Spectral gap of wires joined as a wheel with four spokes

The wires are AB, AC, AE, DE of length 1; AD, BE, CD of length 2; BC of length 3. The Hamiltonian is −d²/dx², with ψ continuous and outgoing slopes that add up to zero at each vertex, so λ₁ = 0. Bound the gap λ₂. How far does it fall when a wire is cut at its midpoint?

Bounds are rounded outwards (lower ones down, upper ones up). Percentages and ratios come from the printed bounds.

No single cut disconnects the graph, so rearrangement compares it with a ring of the same length 13: λ₂ ≥ 4π²/169 ≥ 0.233.

From above, take ψ linear on each wire, with A = 0, B = −7, C = 0, D = 7, E = 2.

wire | ℓ | ∫ψ′² | ∫ψ | ∫ψ²
AB | 1 | 49 | −7/2 | 49/3
AC | 1 | 0 | 0 | 0
AD | 2 | 49/2 | 7 | 98/3
AE | 1 | 4 | 1 | 4/3
BC | 3 | 49/3 | −21/2 | 49
BE | 2 | 81/2 | −5 | 26
CD | 2 | 49/2 | 7 | 98/3
DE | 1 | 25 | 9/2 | 67/3
all | 13 | 1103/6 | 1/2 | 541/3

With its mean removed, λ₂ ≤ (1103/6)/(541/3 − (1/2)²/13) = 28678/28129 ≤ 1.020.

On all such functions, ∫ψ′² − 0.99∫ψ² has the diagonal (1.85, −0.1467, −0.1467, 0.35, 1.18) and the off-diagonals −1.165 for ℓ = 1, −0.83 for ℓ = 2 and −0.8283 for ℓ = 3. Of its pivots 1.85, −0.880, 1.89, 0.192, 0.552, one is negative, so these functions' gap exceeds 0.99. The rest of a general ψ vanishes at the vertices, adds its energy without a cross term, and costs at least π²/9. By Cauchy–Schwarz, 1/λ₂ ≤ 1/0.99 + 9/π², so λ₂ ≥ 0.5202. Dividing the wires into equal elements, the same two arguments give:

length | nodes | lower | upper | width/upper | time
1 | 10 | 0.691 | 0.744 | 7.1% | 2 ms
1/2 | 23 | 0.699 | 0.713 | 2.0% | 2 ms
1/4 | 49 | 0.7012 | 0.7045 | 0.47% | 4 ms
1/8 | 101 | 0.70171 | 0.70250 | 0.11% | 7 ms

On a wire of length ℓ, a solution of energy k² is fixed by its end values, which allows an exact count. The number of levels below k² is Σ⌊kℓ/π⌋ plus the number of negative Gaussian pivots of the vertex matrix with diagonal Σ cot kℓ and off-diagonals −1/sin kℓ.

Here every kℓ is below π, so only the pivots count.

k | pivots, A to E | count
0.83776 | 2.60, −1.28, 3.22, 0.420, 0.00026 | 1
0.83777 | 2.60, −1.28, 3.22, 0.420, −0.00022 | 2

The count alone gives 0.701841 ≤ λ₂ ≤ 0.701859, and its lower bound is 3.0 times the first one.

A cut only removes a constraint, so it cannot raise λ₂. The same count is repeated for each wire.

cut | trial ψ at its vertices | new λ₂ ≥ | new λ₂ ≤ | change of midpoint
BE | −7, 2 | 0.45602 | 0.45603 | −35%
AB | 0, −7 | 0.41305 | 0.41306 | −41%
AD | 0, 7 | 0.54733 | 0.54734 | −22%
BC | −7, 0 | 0.40195 | 0.40196 | −43%
CD | 0, 7 | 0.41271 | 0.41272 | −41%
DE | 7, 2 | 0.44520 | 0.44521 | −37%
AE | 0, 2 | 0.59317 | 0.59318 | −15%
AC | 0, 0 | 0.41777 | 0.41778 | −40%

Among these, the largest fall is 43%, for BC.